The Hartree–Fock weight in thymine, from energy moments

Thymine, C₅H₆N₂O₂, has the SMILES Cc1c[nH]c(=O)[nH]c1=O, whose order numbers its heavy atoms. Its heavy atoms are held planar, with these (x, y, z) in Å and their images under x → −x: C1 (0, 0.24, −2.24), C2 (0, 0.12, −0.74), C3 (0, 1.18, 0.10), N4 (0, 1.04, 1.47), C5 (0, −0.18, 2.13), O6 (0, −0.29, 3.35), N7 (0, −1.25, 1.25), C8 (0, −1.23, −0.16), O9 (0, −2.27, −0.79), H on C1 (0.88, −0.26, −2.67), H on C1 (0, 1.28, −2.55). The other hydrogens lie on the outer bisectors, with C–H = 1.09 Å and N–H = 1.01 Å. π means odd in x. Ĥ is the Coulomb Hamiltonian of 8 of its 12 valence π electrons (58 electrons in all are frozen) in 8 orbitals: π₃² π₄² π₅² π₆² of Hartree–Fock (RHF) in 6-31G, and the 4 virtual π combinations closest to the STO-3G space. Its rounded integrals define a finite-basis problem, not the continuum one. Energies are in mEh, with totals counted from E(RHF) = −451.301 Eh. The Fock levels are π₃ −564 (22% on O9), π₄ −512 (25% on N4), π₅ −429 (46% on N7), π₆ −351 (37% on C2), π₇ 164 (37% on C3), π₈ 218 (47% on C5), π₉ 359 (25% on C8) and π₁₀ 662 (49% on H). Percentages are uncertified weights of orbitals on atoms (all H together) and, below, of vectors in excitations i → a of the RHF determinant (only the largest are listed).

ψ is the lowest of 1764 ¹A′ states (in Cs), with energy E₀. Bound w = |⟨Φ|ψ⟩|², for the RHF determinant Φ, from its Lanczos coefficients a_k (diagonal) and b_k, which encode its energy moments, and a sharp floor under the second level. Bounds are rounded outwards. Widths are taken from the printed bounds; other table entries, intermediate steps and diagnostics use unrounded values.

As exceptions, (V/D)², the share of the variance and the share of the slack come from the printed numbers.

The second ¹A′ level (74% π₆ → π₇), rounded down, is β = 255. A verified Cholesky factorization of Ĥ − β plus a rank-one term proves that only ψ lies below it (this step needs the whole matrix, and is not timed below). So w is Φ's whole weight below 255. These are the heaviest excitations in ψ, each with the norm V and mean energy D of its part of ĤΦ, and the first-order weight (V/D)² (all uncertified):
excitation | coupling V | energy D | (V/D)² | weight in ψ
π₆² → π₇² | 62 | 644 | 0.0093 | 0.0085
π₆² → π₇ π₉ | 46 | 915 | 0.0025 | 0.0042
π₅² → π₇ π₉ | 46 | 1242 | 0.0014 | 0.0028
π₄ π₆ → π₇ π₈ | 38 | 879 | 0.0019 | 0.0025
π₅² → π₈² | 47 | 975 | 0.0023 | 0.0022

Their V² make up 26% of the variance, b₁² = 214.08². With a₁ = 0, Cantelli's inequality gives w ≥ 255²/(255² + 214.08²) ≈ 0.586. Next, a₂ = 1020.36, so the Ritz values are 510.18 ∓ √(510.18² + 214.08²) = −43.10 and 1063.46. As E₀ is below the first, averaging (Ĥ − 1063.46)² in Φ gives w ≤ (214.08² + 1063.46²)/1106.56² ≈ 0.962 (Gauss). For the other side, the pivots of the Lanczos matrix minus β start from d₁ = −255, with d₂ = 1020.36 − 255 + 214.08²/255 = 945.1. Closing the chain with a* = β + b₂²/d₂ = 255 + 459.37²/945.1 = 478.3 makes β an eigenvalue, with the levels −65.7, 255 and 1309.3 (Gauss–Radau) and the lowest eigenvector (1, −0.3067, 0.2590). No spectrum with these moments has less weight below β (Chebyshev–Markov–Stieltjes), so w ≥ 1/(1 + 0.3067² + 0.2590²) ≈ 0.861.

Repeating this for 9 steps (13 ms to find a_k and b_k), the lowest levels also enclose E₀ (Lehmann, Ritz). The last column uses the uncertified w = 0.94137:
k | a_k | b_k | d_k | a* | E₀ ≥ | E₀ ≤ | w ≥ | w ≤ | width/(1 − w)
1 | 0 | 214 | −255 | 75 | −179.8 | 0 | 0.586 | 1 | 7.1
2 | 1020 | 459 | 945 | 478 | −65.7 | −43.0 | 0.861 | 0.962 | 1.7
3 | 1661 | 687 | 1183 | 654 | −52.7 | −48.4 | 0.923 | 0.948 | 0.43
4 | 1977 | 970 | 1324 | 966 | −50.6 | −49.4 | 0.9361 | 0.9443 | 0.14
5 | 2254 | 1092 | 1288 | 1181 | −50.11 | −49.73 | 0.9395 | 0.9427 | 0.055
6 | 2678 | 1277 | 1497 | 1345 | −49.97 | −49.83 | 0.9407 | 0.9421 | 0.024
7 | 2752 | 1401 | 1408 | 1650 | −49.927 | −49.873 | 0.94108 | 0.94169 | 0.010
8 | 3128 | 1378 | 1478 | 1541 | −49.912 | −49.890 | 0.94125 | 0.94152 | 0.0046
9 | 2967 | 1344 | 1427 | 1521 | −49.9059 | −49.8978 | 0.94132 | 0.94144 | 0.0020

At k = 3, 73% of the slack is in the lower bound, whose spectrum puts 0.038 at 255. The true second level has 0.0013, and the heaviest excited levels have 0.0031 at 421 (33% π₃ → π₇), 0.0050 at 682 (29% π₅ π₆ → π₇ π₈) and 0.0030 at 799 (17% π₄ π₅ → π₇ π₈), uncertified. Lowering β to 103 or 11 would leave w ≥ 0.873 or 0.641. Knowing E₀ = −49.90 would give Eckart's w ≥ 255/304.90 ≈ 0.836, and Gordon's w ≤ 1/(1 + (49.90/214.08)²) ≈ 0.949, and then [0.928, 0.944] at k = 2, [0.9390, 0.9420] at k = 3 and [0.94075, 0.94160] at k = 4.